Ranking seven arrangements of HeH₅⁵⁺ at R = 2 bohr

Two electrons (three for doublets and quartets) move in the continuum around fixed charges Z = 2, 1, 1, 1, 1 and 1. In atomic units Ĥ is the sum of h = −∇²/2 − ΣZ/r for each electron and the Coulomb energies among the electrons and among the centres. With R = 2, the shapes are:
(a) H(1), H(2), He, H(3), H(4) and H(5) lie on a line in that order, with spacing R (C∞v)
(b) H(1), He, H(2), H(3), H(4) and H(5) lie on a line in that order, with spacing R (C∞v)
(c) He, H(1), H(2), H(3), H(4) and H(5) lie on a line in that order, with spacing R (C∞v)
(d) He and H(1) are the poles of a regular octahedron with every edge R, and H(2), H(3), H(4) and H(5) go round its equator (C4v, with H(2) at (1.41, 0, −0.20))
(e) He, H(2), H(3), H(4) and H(5) go round a regular pentagon, at a distance R from H(1) at its centre (C2v, in the yz plane)
(f) H(1), H(2), H(3), H(4) and H(5) go round a regular pentagon, at a distance R from He at its centre (D5h)
(g) He is the apex of a pentagonal pyramid with every edge R, and H(1), H(2), H(3), H(4) and H(5) go round its base (C5v)
How are their lowest singlets, triplets, doublets and quartets ordered?

Bounds are rounded outwards (lower ones down, upper ones up). Widths come from the printed bounds.

Each shape's own Coulomb energy, and certified bounds on its lowest one-electron levels, are:

shape | centres' energy | lower bounds on the levels of h
(a) | 3·1/2 + 2·2/2 + 2·1/4 + 2·2/4 + 2·1/6 + 2/6 + 2·1/8 + 1/10 ≈ 6.017 | 1σ −3.679, 2σ −2.566, 3σ −2.373
(b) | 3·1/2 + 2·2/2 + 3·1/4 + 2/4 + 2·1/6 + 2/6 + 1/8 + 2/8 + 1/10 ≈ 5.892 | 1σ −3.567, 2σ −2.569, 3σ −2.281
(c) | 4·1/2 + 2/2 + 3·1/4 + 2/4 + 2·1/6 + 2/6 + 1/8 + 2/8 + 2/10 ≈ 5.492 | 1σ −3.1720, 2σ −2.5037, 3σ −2.3077
(d) | 8·1/2 + 4·2/2 + 2·1/2.828 + 2/2.828 ≈ 9.414 | 1a₁ −4.476, 2a₁ −3.599, 1e −3.146
(e) | 4·1/2 + 2/2 + 3·1/2.3511 + 2·2/2.3511 + 3·1/3.8042 + 2·2/3.8042 ≈ 7.817 | 1a₁ −3.956, 2a₁ −3.299, 1b₂ −2.826
(f) | 5·2/2 + 5·1/2.351 + 5·1/3.804 ≈ 8.441 | 1a₁′ −4.507, 1e₁′ −3.010, 2a₁′ −2.795
(g) | 5·1/2 + 5·2/2 + 5·1/3.236 ≈ 9.045 | 1a₁ −4.557, 2a₁ −3.216, 1e₁ −3.141

The electrons' repulsion is positive, so filling those levels gives a lower bound, called bare. Bazley's bound restores part of the repulsion, by the Cauchy–Schwarz inequality 1/r₁₂ ≥ (Q r₁₂ Q)⁻¹ on a set Q of orbital pairs. Correlated Gaussians give the upper bound. If that lies below Bazley's bound ρ on the next level of the same symmetry (or a later one, if several are treated together), their residual, weighted by the inverse kinetic energy, gives a third lower bound (Temple and Lehmann). The lowest singlet has no node and so is totally symmetric, while for other spins the lower bounds are taken over every symmetry and Gaussians are tried in the likeliest. The leading configurations' weights are uncertified. Energies below include the centres' own, unrounded. Each enclosure's width is divided by the difference between the table's highest and lowest upper bounds, and braces group overlapping enclosures.

singlet | lowest found | bare | Bazley | best enclosure | width
(a) | ¹Σ⁺ (1σ)² 89% | −1.342 | −0.345 | [−0.267763, −0.267593] | 0.010%
(b) | ¹Σ⁺ (1σ)² 85% | −1.243 | −0.244 | [−0.156909, −0.156556] | 0.021%
(c) | ¹Σ⁺ 1σ 2σ 74% | −0.853 | 0.018 | [0.04076, 0.04772] | 0.42%
(d) | ¹A₁ (1a₁)² 86% | 0.462 | 1.335 | [1.374448, 1.374754] | 0.019%
(e) | ¹A₁ (1a₁)² 72% | −0.095 | 0.732 | [0.768412, 0.768791] | 0.023%
(f) | ¹A₁′ (1a₁′)² 93% | −0.574 | 0.450 | [0.522191, 0.522275] | 0.0051%
(g) | ¹A₁ (1a₁)² 91% | −0.069 | 0.913 | [0.9701214, 0.9701590] | 0.0023%

So (a) < (b) < (c) < (f) < (e) < (g) < (d), with (a) the lowest of these by at least 0.110684. Of 21 comparisons with the upper bounds, the bare bounds settle 7, Bazley's 21 and the best 21. Without the centres' energy the order is (g) < (d) < (f) < (e) < (a) < (b) < (c).

triplet | lowest found | bare | Bazley | best enclosure | width
(a) | ³Σ⁺ 1σ 2σ 88% | −0.229 | 0.175 | [0.18598, 0.18777] | 0.10%
(b) | ³Σ⁺ 1σ 2σ 82% | −0.245 | 0.091 | [0.10964, 0.11095] | 0.074%
(c) | ³Σ⁺ 1σ 2σ 80% | −0.185 | 0.066 | [0.06797, 0.06938] | 0.079%
(d) | ³A₁ 1a₁ 2a₁ 98% | 1.339 | 1.839 | [1.84534, 1.84729] | 0.11%
(e) | ³A₁ 1a₁ 2a₁ 97% | 0.562 | 1.000 | [1.008586, 1.008775] | 0.011%
(f) | ³E₁′ 1a₁′ 1e₁′ 98% | 0.923 | 1.454 | [1.465270, 1.465379] | 0.0061%
(g) | ³A₁ 1a₁ 2a₁ 98% | 1.272 | 1.805 | [1.815208, 1.815353] | 0.0082%

So (c) < (b) < (a) < (e) < (f) < (g) < (d), with (c) the lowest of these by at least 0.04026. Of 21 comparisons with the upper bounds, the bare bounds settle 14, Bazley's 21 and the best 21. Without the centres' energy the order is (d) < (g) < (f) < (e) < (a) < (b) < (c).

doublet | lowest found | bare | Bazley | best enclosure | width
(a) | ²Σ⁺ | −3.908 | −2.174 | [−2.174, −2.085] | 9.0%
(b) | ²Σ⁺ | −3.812 | −2.209 | [−2.2023, −2.1093] | 9.4%
(c) | ²Σ⁺ | −3.357 | −1.991 | [−1.991, −1.904] | 8.8%
(e) | ²A₁ | −3.394 | −1.582 | [−1.582, −1.504] | 7.9%
(f) | ²E₁′ | −3.584 | −1.518 | [−1.5003, −1.4325] | 6.8%
(g) | ²E₁ | −3.285 | −1.189 | [−1.189, −1.1187] | 7.1%

No doublet was sought for (d). For the others {(b), (a)} < (c) < (e) < (f) < (g). Of 15 comparisons with the upper bounds, the bare bounds settle 0, Bazley's 13 and the best 14. Without the centres' energy the order is (g) < (f) < (e) < (a) < (b) < (c).

quartet | lowest found | bare | Bazley | best enclosure | width
(a) | ⁴Σ⁺ | −2.602 | −1.586 | [−1.586, −1.5611] | 1.9%
(b) | ⁴Σ⁺ | −2.526 | −1.599 | [−1.599, −1.5684] | 2.3%
(c) | ⁴Σ⁺ | −2.492 | −1.717 | [−1.717, −1.7048] | 0.93%
(e) | ⁴B₂ | −2.264 | −1.004 | [−1.004, −0.9845] | 1.5%
(f) | ⁴A₂′ | −2.087 | −0.626 | [−0.6176, −0.6023] | 1.2%
(g) | ⁴E₁ | −1.869 | −0.408 | [−0.408, −0.3859] | 1.7%

No quartet was sought for (d). For the others (c) < {(b), (a)} < (e) < (f) < (g), with (c) the lowest of these by at least 0.1058. Of 15 comparisons with the upper bounds, the bare bounds settle 0, Bazley's 14 and the best 14. Without the centres' energy the order is (g) < (f) < (e) < (a) < (b) < (c).